A local average in the hard-core lattice gas on the stacked honeycomb lattice

The infinite stacked honeycomb lattice has sites A and B in each cell (x,y,z). The bonds are A–A(0,0,1), A–B, A–B(−1,0,0), A–B(0,−1,0), B–B(0,0,1) and their translates, where a bare letter means cell 0. Each site holds n = 0 or 1 particles. The Boltzmann weight has a factor (1 − nᵢnⱼ) for each bond and (1/3)^nᵢ for each site. Bound ⟨nᵢ⟩ on site B, averaged over the lattice's symmetries, in any periodic Gibbs state.

Bounds are rounded outwards (lower ones down, upper ones up), and the gaps between them come from the printed numbers.

Averaging over lattice symmetries keeps a state Gibbs. In a Gibbs state any finite set of free sites has Boltzmann probabilities given its boundary (the Dobrushin–Lanford–Ruelle equations), but the boundary's distribution is unknown. So any quantity's average lies between its least and greatest conditional mean, and terms that average to zero by symmetry may be added to it first. The tables give these conditional means, with one boundary state for each distinct row of means, and in each ⟨X⟩ is the wanted average. Boundary states that break an exclusion, or leave the free sites no allowed state, cannot occur and are left out.

Let site 0 = A be free, with the boundary 1 = A(0,0,1), 2 = A(0,0,−1), 3 = B, 4 = B(−1,0,0), 5 = B(0,−1,0). Take X = n₀ and Y = (n₁ + n₂ + n₃ + n₄ + n₅)/5. By symmetry ⟨X⟩ = ⟨Y⟩.
boundary | odds 0:1 | X | Y | X − (5/9)(X − Y) | X − (1/5)(X − Y)
00000 | 3:1 | 1/4 | 0 | 1/9 | 1/5
00001 | 1:0 | 0 | 1/5 | 1/9 | 0.040
00011 | 1:0 | 0 | 2/5 | 0.222 | 0.080
00111 | 1:0 | 0 | 3/5 | 0.333 | 0.120
01111 | 1:0 | 0 | 4/5 | 0.444 | 0.160
11111 | 1:0 | 0 | 1 | 0.556 | 1/5
X − (5/9)(X − Y) is least at 00000 and 00001, so ⟨X⟩ ≥ 1/9. X − (1/5)(X − Y) is greatest at 00000 and 11111, so ⟨X⟩ ≤ 1/5.

Let sites 0 = B(−1,0,0) and 1 = A be free, with the boundary 2 = A(−1,0,0), 3 = A(−1,1,0), 4 = B(−1,0,1), 5 = B(−1,0,−1), 6 = A(0,0,1), 7 = A(0,0,−1), 8 = B, 9 = B(0,−1,0). Take X = (n₀ + n₁)/2, Y = (n₂ + n₃ + n₄ + n₅ + n₆ + n₇ + n₈ + n₉)/8, V = (n₀n₆ + n₀n₇ + n₁n₄ + n₁n₅)/4 and W = (n₂n₄ + n₂n₅ + n₃n₄ + n₃n₅ + n₆n₈ + n₆n₉ + n₇n₈ + n₇n₉)/8. By symmetry ⟨X⟩ = ⟨Y⟩ and ⟨V⟩ = ⟨W⟩.
boundary | odds 00:01:10 | X | Y | V | W | X − (4/9)(X − Y) − (2/9)(V − W) | X − (5/26)(X − Y) + (2/21)(V − W)
00000000 | 3:1:1 | 1/5 | 0 | 0 | 0 | 1/9 | 21/130
00000001 | 3:0:1 | 1/8 | 1/8 | 0 | 0 | 0.125 | 0.125
00000011 | 3:0:1 | 1/8 | 1/4 | 0 | 0 | 0.181 | 0.149
00000100 | 3:0:1 | 1/8 | 1/8 | 1/16 | 0 | 1/9 | 0.131
00000101 | 3:0:1 | 1/8 | 1/4 | 1/16 | 1/8 | 0.194 | 0.143
00000111 | 3:0:1 | 1/8 | 3/8 | 1/16 | 1/4 | 0.278 | 0.155
00001100 | 3:0:1 | 1/8 | 1/4 | 1/8 | 0 | 0.153 | 0.161
00001101 | 3:0:1 | 1/8 | 3/8 | 1/8 | 1/4 | 0.264 | 0.161
00001111 | 3:0:1 | 1/8 | 1/2 | 1/8 | 1/2 | 0.375 | 0.161
00010001 | 1:0:0 | 0 | 1/4 | 0 | 0 | 1/9 | 0.048
00010011 | 1:0:0 | 0 | 3/8 | 0 | 0 | 0.167 | 0.072
00011001 | 1:0:0 | 0 | 3/8 | 0 | 1/8 | 0.194 | 0.060
00011011 | 1:0:0 | 0 | 1/2 | 0 | 1/4 | 0.278 | 0.072
00110011 | 1:0:0 | 0 | 1/2 | 0 | 0 | 0.222 | 0.096
01001111 | 1:0:0 | 0 | 5/8 | 0 | 1/2 | 0.389 | 0.073
01010011 | 1:0:0 | 0 | 1/2 | 0 | 1/8 | 0.250 | 0.084
01011011 | 1:0:0 | 0 | 5/8 | 0 | 3/8 | 0.361 | 0.084
01110011 | 1:0:0 | 0 | 5/8 | 0 | 1/4 | 0.333 | 0.096
11001111 | 1:0:0 | 0 | 3/4 | 0 | 1/2 | 0.444 | 0.097
X − (4/9)(X − Y) − (2/9)(V − W) is least at 00000000, 00000100 and 00010001, so ⟨X⟩ ≥ 1/9. X − (5/26)(X − Y) + (2/21)(V − W) is greatest at 00000000, so ⟨X⟩ ≤ 21/130.

Using every such identity gives a linear program for the boundary states' probabilities. Each row below adds one set of free sites, which replaces any that it contains. Gaps are relative to |⟨nᵢ⟩|, which is 0.136 at the last row's midpoint.
region added | unknowns | ⟨nᵢ⟩ ≥ | ⟨nᵢ⟩ ≤ | gap | time
each single site | 12 | 0.111 | 0.200 | 65% | 0.01 s
A, A(0,0,1) | 22 | 0.111 | 0.159 | 35% | 0.02 s
B(−1,0,0), A | 56 | 0.111 | 0.142 | 23% | 0.04 s
B(−1,0,0), A, A(0,0,1) | 252 | 0.123 | 0.142 | 14% | 0.1 s
A, A(0,0,1), A(0,0,2) | 335 | 0.124 | 0.142 | 13% | 0.2 s
B(−1,0,0), A, B(−1,0,1), A(0,0,1) | 197 | 0.124 | 0.142 | 13% | 0.3 s
A, B(0,−1,1), B(−1,0,1), A(0,0,1), A(0,0,2) | 1,594 | 0.129 | 0.142 | 9.6% | 6 s

In row 5, the range is [0.000, 0.251] from one region and its own symmetries alone, [0.113, 0.159] with identities between single sites and [0.123, 0.143] with those between pairs. With the weight (1/3)^(nᵢ) changed to w^(nᵢ), row 5 gives [0.074, 0.077] at w = 1/8, [0.097, 0.105] at w = 1/5, [0.146, 0.179] at w = 1/2 and [0.160, 0.209] at w = 2/3.